Three charges in a plane, odd under reflection: bounding the mean distance from particle 3 from both sides by a moment bootstrap

Particles 1, 2 and 3 move in the xy plane with masses 1, 1 and 4 and charges −1, −1 and 4, and their centre of mass is at rest. The distances of 1 and 2 from 3 are a and b, and from each other u. Throughout, ∇² stands for Σ∇ᵢ²/mᵢ and ∇f·∇g for Σ∇ᵢf·∇ᵢg/mᵢ, summed over the moving particles. E is the lowest level with orbital angular momentum 0 whose spatial wave function is odd under y → −y. In units with ħ = 1, in which the Coulomb energy of unit charges at unit distance is 1,
  H = −∇²/2 + V, with V = −4/a − 4/b + 1/u.
Take it as known from a trial state that E ≤ −4.8329. The trial state's other means are not bounds, however. The task is to bound the mean distance from particle 3 in the exact state, without a basis set.

Use Hylleraas's coordinates s = a + b, t = a − b and u. Let p = ab, and let c = (a² + b² − u²)/(2ab) be the cosine of the angle at 3. So V = 1/u − 4s/p, and the configurations are |t| ≤ u ≤ s. The Cartesian coordinates x₁, y₁, x₂, y₂ are measured from 3. The lowest state is unique and has no nodes beyond those that its symmetry forces, so it is χ times a function of s, t and u that is even in t, where χ = x₁y₂ − y₁x₂. As ∇²χ = 0, ∇²(χf) = χΔf, where Δf = ∇²f + 2∇χ·∇f/χ. Then
  |∇s|² = 5/2 + c/2, |∇t|² = 5/2 − c/2, |∇u|² = 2, ∇s·∇t = 0, ∇s·∇u = s(1 − c)/u, ∇t·∇u = t(1 + c)/u, Δs = 15s/(4p), Δt = −15t/(4p), Δu = 6/u.
The quantity to bound is the mean of O = s/2. In the trial state, which comes from a large variational calculation, this mean is about 1.030 (computed).

Let ψ be the lowest state, ⟨X⟩ the mean of X with weight |ψ|², and g = ∇ ln(ψ/χ). For any function f, ⟨f(H − E)⟩ = 0, which after integrating by parts reads
  ⟨f|g|²/2 + f(V − E) − Δf/4⟩ = 0.
For any vector field Y, integrating by parts gives
  ⟨Y·g + div Y/2⟩ = 0,
where div includes the weight |χ|², so that div(h∇v) = ∇h·∇v + hΔv. Here Y and ∇f must stay bounded near the charges, have no jumps, and grow at most like a power, so that no boundary term is left. The bootstrap keeps a few of these identities, forgets that they come from a wave function, and allows any probability distribution of the configuration and of g that satisfies them. The bound is the most extreme mean of any allowed distribution. An identity that this distribution already satisfies can't improve it alone. One that it violates may not either, if other distributions tie with it. To prove a bound, add the identities with multipliers, so that f and Y become sums, and κ multiplies the virial theorem, ⟨|g|²/2 − V′/2⟩ = 0, where V′ is the derivative of V with respect to a dilation, which multiplies each term by its degree in length. Completing the square in g gives
  ⟨f(V − E) − κV′/2 − Δf/4 + div Y/2 − |Y|²/(2(f + κ))⟩ ≤ 0, provided that f ≥ 0 and f + κ ≥ 0.
As f ≥ 0, this stays true with E raised to −4.8329. Call the function in these brackets U. Then if O + U ≥ C everywhere, ⟨O⟩ ≥ C, and if O − U ≤ C everywhere, ⟨O⟩ ≤ C. “Proved” means that this was verified rigorously for all configurations by Bernstein subdivision. Proved bounds are rounded outwards. Limits are for ε → 0⁺, and a vanishing probability can still add to a mean that is large there. The distributions are rounded, so they meet even the kept identities only to within about 3% of their terms.

Each round scans a list of 25 simple identities for single additions, taking each f with its matching Y. It also looks for groups, by adding all the identities up to some degree and, if they gain, dropping the least useful in turn. It sets aside additions that gain too little, are numerically doubtful, or would bring more than 8 new identities or 18 in all. Of the rest it keeps the one with the largest estimate of ln(old gap/new gap)/(n + 1), even if another has a better bound. Here n is the number of identities added, and the gap is to the trial state's mean of O. Any other additions shown are picked afterwards, and only if their bounds are worse and don't nearly tie. The tests on the distributions also come afterwards, and play no part in the choice.

First the lower bound. Start with (1) and (2):
  (1) f = 1: ⟨|g|²⟩/2 + ⟨1/u⟩ − 4⟨s/p⟩ − E = 0.
  (2) Y = ∇s: ⟨∇s·g⟩ + 15⟨s/p⟩/8 = 0.
With f = 0.12 and Y = 0.3∇s, ⟨O⟩ ≥ 0.61 is proved.
The allowed distribution with the smallest ⟨O⟩ is about this one (computed), which no wave function has:
  probability 0.87 at s = 1.26, t = 0.59, u = 0.59 (in line on the same side of 3), with g = −2.5∇s
  probability 0.13 at s = 1.13, t = 0, u = 0.57 (61° apart as seen from 3), with g = −2.5∇s

Round 1. Some of the candidate identities, tested on this distribution with E = −4.8329:
  (3) f = u: ⟨u|g|²⟩/2 − 3⟨1/u⟩/2 + 1 − 4⟨su/p⟩ − E⟨u⟩ = 0.
    Here the left side is 5.45 − 2.55 + 1.00 − 9.40 + 2.84 ≈ −2.66.
  (4) Y = u∇s: ⟨u∇s·g⟩ + ⟨s(1 − c)/u⟩/2 + 15⟨su/p⟩/8 = 0.
    Here the left side is −4.36 + 0.07 + 4.41 ≈ 0.12.
  (5) f = s: ⟨s|g|²⟩/2 + ⟨s/u⟩ − 15⟨s/p⟩/16 − 4⟨s²/p⟩ − E⟨s⟩ = 0.
    Here the left side is 11.5 + 2.1 − 3.7 − 19.9 + 6.0 ≈ −4.0.
  (6) Y = s∇s: ⟨s∇s·g⟩ + ⟨5 + c⟩/4 + 15⟨s²/p⟩/8 = 0.
    Here the left side is −9.23 + 1.48 + 9.33 ≈ 1.58.
  (7) The virial theorem, from ⟨[H, G]⟩ = 0 for the generator G of dilations: ⟨|g|²⟩/2 + ⟨1/u⟩/2 − 2⟨s/p⟩ = 0.
    Here the left side is 9.27 + 0.85 − 8.00 ≈ 2.12.
  (8) Y = u∇u: ⟨u∇u·g⟩ + 4 = 0.
    Here the left side is −0.19 + 4.00 ≈ 3.81.
  (9) Y = ∇u: ⟨∇u·g⟩ + 3⟨1/u⟩ = 0.
    Here the left side is −0.33 + 5.11 ≈ 4.78.
Adding identities to those kept so far would give (computed):
  (3) and (4): no gain (meaning under about 1% of what is left to gain)
  (5) and (6): ⟨O⟩ ≥ 0.68
  (7): ⟨O⟩ ≥ 0.74
  (9): ⟨O⟩ ≥ 0.72
  (5), (6), (7) and (8): ⟨O⟩ ≥ 0.94
Keep (5), (6), (7) and (8). Leaving one of them out would give, for example (computed):
  (5), (6) and (7) alone: ⟨O⟩ ≥ 0.82
  (5), (6) and (8) alone: ⟨O⟩ ≥ 0.79
With f = 0.069 + 0.148s, Y = (0.5 + 0.34s)∇s + 0.08u∇u and κ = 0.26, ⟨O⟩ ≥ 0.933 is proved.
The allowed distribution with the smallest ⟨O⟩ is about this one (computed), which no wave function has:
  probability 0.88 at s = 1.73, t = 0, u = 1.34 (102° apart as seen from 3), with g = −1.86∇s − 0.18∇u
  probability 0.12 at s = 2.25, t = 1.43, u = 1.43 (in line on the same side of 3), with g = −1.91∇s − 0.17∇u
  probability 0.11ε² at s = ε + ε², t = ε, u = ε (both at 3, in line on the same side of 3), with g = −1.52∇s
  probability 0.077ε² at s = 1/ε² + 1/ε, t = 1/ε², u = 1/ε² (both far away, in line on the same side of 3), with g = −2.3∇s − 0.54∇u

Round 2. Some of the candidate identities, tested on this distribution with E = −4.8329:
  (10) Y = s∇u: ⟨s∇u·g⟩ + ⟨s(7 − c)/u⟩/2 = 0.
    Here the left side is −5.11 + 4.66 ≈ −0.45.
  (3) as above.
    Here the left side is 7.1 − 1.1 + 1.0 − 13.0 + 6.9 ≈ 0.9.
  (4) as above.
    Here the left side is −7.11 + 0.68 + 6.07 ≈ −0.36.
  (9) as above.
    Here the left side is −2.89 + 2.22 ≈ −0.67.
Adding identities to those kept so far would give (computed):
  (10): ⟨O⟩ ≥ 0.944
  (9): ⟨O⟩ ≥ 0.947
  (4): ⟨O⟩ ≥ 0.938
  (3), (4) and (10): ⟨O⟩ ≥ 0.966
Keep (3), (4) and (10). Leaving one of them out would give, for example (computed):
  (3) and (10) alone: ⟨O⟩ ≥ 0.950
  (3) and (4) alone: ⟨O⟩ ≥ 0.957
With f = 0.016 + 0.1026s + 0.094u, Y = (0.38 + 0.26s + 0.16u)∇s + (0.1399u − 0.026s)∇u and κ = 0.25, ⟨O⟩ ≥ 0.965 is proved.

Round 3. Some of the candidate identities:
  (11) Y = t²∇s: ⟨t²∇s·g⟩ + 15⟨st²/p⟩/8 = 0.
  (12) f = s²: ⟨s²|g|²⟩/2 − ⟨5 + c⟩/4 + ⟨s²/u⟩ − 15⟨s²/p⟩/8 − 4⟨s³/p⟩ − E⟨s²⟩ = 0.
  (13) Y = st∇t: ⟨st∇t·g⟩ + ⟨s(5 − c)⟩/4 − 15⟨st²/p⟩/8 = 0.
  (14) f = t²: ⟨t²|g|²⟩/2 + ⟨c − 5⟩/4 + ⟨t²/u⟩ + 15⟨t²/p⟩/8 − 4⟨st²/p⟩ − E⟨t²⟩ = 0.
  (15) f = u²: ⟨u²|g|²⟩/2 − 4 + ⟨u⟩ − 4⟨su²/p⟩ − E⟨u²⟩ = 0.
  (16) Y = u²∇s: ⟨u²∇s·g⟩ + ⟨s(1 − c)⟩ + 15⟨su²/p⟩/8 = 0.
  (17) Y = t∇t: ⟨t∇t·g⟩ + ⟨5 − c⟩/4 − 15⟨t²/p⟩/8 = 0.
Adding identities to those kept so far would give (computed):
  (11), (12) and (13): ⟨O⟩ ≥ 0.986
  (11) and (14): no gain
  (9): ⟨O⟩ ≥ 0.967
  (15) and (16): no gain
  (17): no gain
Keep (11), (12) and (13). Leaving one of them out would give, for example (computed):
  (11) and (12) alone: no gain
  (12) and (13) alone: no gain
With f = 0.059 + 0.085s + 0.125u + 0.0015s², Y = (0.46 + 0.26s + 0.19u + 0.002t²)∇s − 0.002st∇t + (0.157u − 0.024s)∇u and κ = 0.27, ⟨O⟩ ≥ 0.984 is proved.
The allowed distribution with the smallest ⟨O⟩ is about this one (computed), which no wave function has:
  probability 0.626 at s = 2.16, t = 0.61, u = 1.71 (101° apart as seen from 3), with g = −1.84∇s + 0.0036∇t − 0.3∇u
  probability 0.17 at s = 1.6, t = 0.95, u = 0.95 (in line on the same side of 3), with g = −1.8∇s + 0.0052∇t − 0.19∇u
  probability 0.15 at s = 0.94, t = 0, u = 0.78 (112° apart as seen from 3), with g = −1.68∇s − 0.2∇u
  probability 0.054 at s = 3.9, t = 0.9, u = 0.9 (in line on the same side of 3), with g = −2.07∇s + 0.0088∇t − 0.06∇u
  probability 0.038ε³ at s = 1/ε + ε, t = 1/ε, u = 1/ε (particle 2 at 3, particle 1 far away, in line on the same side of 3), with g = −1.33∇s + 1.33∇t
  probability 0.02ε² at s = ε + ε², t = 0, u = ε² (both at 3, in the same direction from 3), with g = −1.4∇s

Round 4. Some of the candidate identities, tested on this distribution with E = −4.8329:
  (17) as above.
    Here the left side is −0.09 + 1.24 − 1.12 ≈ 0.03.
  (9) as above.
    Here the left side is −2.65 + 2.45 ≈ −0.20.
  (15) as above.
    Here the left side is 10.5 − 4.0 + 1.4 − 19.2 + 10.2 ≈ −1.1.
  (18) Y = u²∇u: ⟨u²∇u·g⟩ + 5⟨u⟩ = 0.
    Here the left side is −6.51 + 6.99 ≈ 0.48.
  (19) Y = t²∇u: ⟨t²∇u·g⟩ + ⟨t²(4 + c)/u⟩ = 0.
    Here the left side is −0.84 + 1.57 ≈ 0.73.
  (20) f = su: ⟨su|g|²⟩/2 + ⟨s(c − 4)/u⟩/2 + ⟨s⟩ − 15⟨su/p⟩/16 − 4⟨s²u/p⟩ − E⟨su⟩ = 0.
    Here the left side is 14.4 − 2.8 + 2.0 − 3.1 − 25.6 + 13.9 ≈ −1.2.
  (21) Y = su∇s: ⟨su∇s·g⟩ + ⟨s²(1 − c)/u⟩/2 + ⟨u(5 + c)⟩/4 + 15⟨s²u/p⟩/8 = 0.
    Here the left side is −14.3 + 1.1 + 1.7 + 12.0 ≈ 0.5.
Adding identities to those kept so far would give (computed):
  (17): no gain
  (9), (15), (18), (19), (20) and (21): ⟨O⟩ ≥ 1.000
  (9): ⟨O⟩ ≥ 0.988
Keep (9), (15), (18), (19), (20) and (21). Leaving one of them out would give, for example (computed):
  (9), (15), (18), (19) and (20) alone: ⟨O⟩ ≥ 0.990
  (9), (15), (18), (19) and (21) alone: ⟨O⟩ ≥ 0.995
With f = 0.0424 + 0.207s − 0.032u + 0.001s² + 0.023su − 0.017u², Y = (0.532 + 0.49s − 0.11u + 0.03su − 0.0178t²)∇s − 0.004st∇t + (−0.08 − 0.042s + 0.201u + 0.024t² − 0.022u²)∇u and κ = 0.31, ⟨O⟩ ≥ 0.998 is proved.

Now the upper bound. Start with (1) and (2).
No bound is found with these alone, so the search first adds (5), (6), (8) and (17).
With f = 0.07 + 0.35s and Y = (0.4 + 0.5s)∇s − 0.25t∇t + 0.068u∇u, ⟨O⟩ ≤ 1.21 is proved.

Round 1. Some of the candidate identities:
  (22) Y = s²∇s: ⟨s²∇s·g⟩ + ⟨s(5 + c)⟩/2 + 15⟨s³/p⟩/8 = 0.
Adding identities to those kept so far would give (computed):
  (12) and (22): no gain
  (10): no gain
  (7): no gain
  (3), (4), (9) and (10): ⟨O⟩ ≤ 1.137
  (4): ⟨O⟩ ≤ 1.190
Keep (3), (4), (9) and (10). Leaving one of them out would give, for example (computed):
  (3), (4) and (9) alone: ⟨O⟩ ≤ 1.157
  (3), (9) and (10) alone: ⟨O⟩ ≤ 1.177
With f = 0.21 + 0.23s + 0.334u and Y = (0.62 + 0.3s + 0.6u)∇s − 0.304t∇t + (0.1 − 0.07s + 0.2267u)∇u, ⟨O⟩ ≤ 1.142 is proved.

Round 2. Some of the candidate identities:
  (23) Y = su∇u: ⟨su∇u·g⟩ + ⟨s(9 − c)⟩/2 = 0.
Adding identities to those kept so far would give (computed):
  (11), (13), (14), (20), (21) and (23): ⟨O⟩ ≤ 1.046
  (11) and (14): no gain
  (7): ⟨O⟩ ≤ 1.136
  (20) and (21): no gain
Keep (11), (13), (14), (20), (21) and (23). Leaving one of them out would give, for example (computed):
  (11), (13), (14), (20) and (21) alone: ⟨O⟩ ≤ 1.088
  (11), (14), (20), (21) and (23) alone: no gain
With f = 0.0488 + 0.1798s − 0.06u + 0.1su + 0.0563t² and Y = (0.2 + 0.296s − 0.1u + 0.16su + 0.12t²)∇s + (−0.05t − 0.054st)∇t + (−0.046 − 0.003s + 0.005u + 0.057su)∇u, ⟨O⟩ ≤ 1.047 is proved.

Round 3. Adding identities to those kept so far would give (computed):
  (18): ⟨O⟩ ≤ 1.0432
  (7): no gain
  (19): ⟨O⟩ ≤ 1.0456
Keep (18). With f = 0.0217 + 0.1524s − 0.058u + 0.1135su + 0.047t² and Y = (0.1266 + 0.23s − 0.07u + 0.19su + 0.098t²)∇s + (−0.048t − 0.055st)∇t + (−0.035 + 0.013s − 0.0105u + 0.038su + 0.02u²)∇u, ⟨O⟩ ≤ 1.0437 is proved.
One more round was tried, but did not end in a better proved bound.

Together, 0.998 ≤ ⟨O⟩ ≤ 1.0437.